When does a star of 5 + 1 + 30 relativistic bosons with masses 1, 2 and 3 collapse?

In the 3D continuum, H = Σ √(pᵢ² + mᵢ²) − GΣ mᵢmⱼ/rᵢⱼ, with ħ = c = 1. The bosons are 5 of mass 1 (A), 1 of mass 2 (B) and 30 of mass 3 (C). Bound G*, the coupling beyond which H has no lower bound.

Final and intermediate bounds are rounded outwards (lower ones down, upper ones up), with each t rounded up. Gaps come from the printed bounds.

1. Sharing out the pairs. By Kato's inequality, √(p² + m²) ≥ |p| ≥ 2/(πr) about any point. Split each pair's attraction between its two ends, and call a particle's total its load. Then H ≥ 0 if G times every load is at most 2/π. In units of G, the strengths total 10 for AA, 3915 for CC, 10 for AB, 450 for AC and 180 for BC.
Split evenly, each A carries (10 + 0.5·10 + 0.5·450)/5 = 48, B carries (0.5·10 + 0.5·180) = 95 and C carries (3915 + 0.5·450 + 0.5·180)/30 = 141. So G* ≥ 2/(π·141) ≥ 0.004515.
If A takes all of AB, A takes all of AC and B takes 0.73 of BC, each A carries (10 + 10 + 450)/5 = 94, B carries (0.73·180) = 131.4 and C carries (3915 + 0.27·180)/30 ≤ 132.2. So G* ≥ 2/(π·132.2) ≥ 0.004815.

2. A collapsing state. √(p² + m²) ≤ |p| + m, and e^(−ar) has ⟨|p|⟩ = 8a/(3π). Clouds from e^(−ar) and e^(−br) have ⟨1/r₁₂⟩ = ab(a² + 3ab + b²)/(a + b)³, which is 5a/8 at a = b. Put A in e^(−λr), B in e^(−3λr) and C in e^(−5λr). The kinetic energy is at most the rest mass plus 1264λ/(3π). The attraction is Gλ times 10·5·1/8 + 3915·5·5/8 + 10·3·(1² + 3·3 + 3²)/4³ + 450·5·(1² + 3·5 + 5²)/6³ + 180·3·5·(3² + 3·3·5 + 5²)/8³ ≥ 13093. If that wins, ⟨H⟩ → −∞ as λ grows, so G* ≤ 1264/(3π·13093) ≤ 0.010244.

Result: 0.004815 ≤ G* ≤ 0.010244. Relative to the upper bound, 0.010244, the gaps are 55.9% (even split) and 53.0% (tuned split).

Below collapse, use √(p² + m²) ≥ t|p| + m√(1 − t²) with t ≥ πG·load/2, so that t|p| cancels each load. From above, ⟨√(p² + m²)⟩ ≤ √(⟨p²⟩ + m²). At G = 0.003, t = 0.443, 0.620, 0.623 puts the lowest energy above 5·√(1 − 0.443²) + 2·√(1 − 0.620²) + 90·√(1 − 0.623²) ≥ 76.45. Step 2's state at λ = 0.16 puts it below 5·√(0.16² + 1²) + √(0.48² + 2²) + 30·√(0.8² + 3²) − 0.003·0.16·13093 ≤ 93.99, against the rest mass 97.

Second case. The bosons are 5 of mass 2 (A), 1 of mass 3 (B) and 30 of mass 4 (C).

1. Sharing out the pairs. In units of G, the strengths total 40 for AA, 6960 for CC, 30 for AB, 1200 for AC and 360 for BC.
Split evenly, each A carries (40 + 0.5·30 + 0.5·1200)/5 = 131, B carries (0.5·30 + 0.5·360) = 195 and C carries (6960 + 0.5·1200 + 0.5·360)/30 = 258. So G* ≥ 2/(π·258) ≥ 0.002467.
If A takes none of AB, A takes 0.96 of AC and B takes 0.58 of BC, each A carries (40 + 0.96·1200)/5 = 238.4, B carries (30 + 0.58·360) = 238.8 and C carries (6960 + 0.04·1200 + 0.42·360)/30 ≤ 238.7. So G* ≥ 2/(π·238.8) ≥ 0.002665.

2. A collapsing state. Put A in e^(−λr), B in e^(−2λr) and C in e^(−2λr). The kinetic energy is at most the rest mass plus 536λ/(3π). The attraction is Gλ times 40·5·1/8 + 6960·5·2/8 + 30·2·(1² + 3·2 + 2²)/3³ + 1200·2·(1² + 3·2 + 2²)/3³ + 360·5·2/8 ≥ 10177. If that wins, ⟨H⟩ → −∞ as λ grows, so G* ≤ 536/(3π·10177) ≤ 0.005589.

Result: 0.002665 ≤ G* ≤ 0.005589. Relative to the upper bound, 0.005589, the gaps are 55.9% (even split) and 52.3% (tuned split).

At G = 0.001, t = 0.375, 0.376, 0.375 puts the lowest energy above 10·√(1 − 0.375²) + 3·√(1 − 0.376²) + 120·√(1 − 0.375²) ≥ 123.29. Step 2's state at λ = 0.3 puts it below 5·√(0.3² + 2²) + √(0.6² + 3²) + 30·√(0.6² + 4²) − 0.001·0.3·10177 ≤ 131.47, against the rest mass 133.

Third case. The bosons are 5 of mass 3 (A), 1 of mass 4 (B) and 30 of mass 10 (C).

1. Sharing out the pairs. In units of G, the strengths total 90 for AA, 43500 for CC, 60 for AB, 4500 for AC and 1200 for BC.
Split evenly, each A carries (90 + 0.5·60 + 0.5·4500)/5 = 474, B carries (0.5·60 + 0.5·1200) = 630 and C carries (43500 + 0.5·4500 + 0.5·1200)/30 = 1545. So G* ≥ 2/(π·1545) ≥ 0.0004120.
If A takes none of AB, A takes all of AC and B takes all of BC, each A carries (90 + 4500)/5 = 918, B carries (60 + 1200) = 1260 and C carries (43500)/30 = 1450. So G* ≥ 2/(π·1450) ≥ 0.0004390.

2. A collapsing state. Put A in a state so wide that only its rest mass counts, B in e^(−λr) and C in e^(−3λr). The kinetic energy is at most the rest mass plus 728λ/(3π). The attraction is Gλ times 43500·5·3/8 + 1200·3·(1² + 3·3 + 3²)/4³ ≥ 82631. If that wins, ⟨H⟩ → −∞ as λ grows, so G* ≤ 728/(3π·82631) ≤ 0.0009348.

Result: 0.0004390 ≤ G* ≤ 0.0009348. Relative to the upper bound, 0.0009348, the gaps are 55.9% (even split) and 53.0% (tuned split).

At G = 0.0003, t = 0.433, 0.594, 0.684 puts the lowest energy above 15·√(1 − 0.433²) + 4·√(1 − 0.594²) + 300·√(1 − 0.684²) ≥ 235.5. Step 2's state at λ = 0.95 puts it below 5·3 + √(0.95² + 4²) + 30·√(2.85² + 10²) − 0.0003·0.95·82631 ≤ 307.6, against the rest mass 319.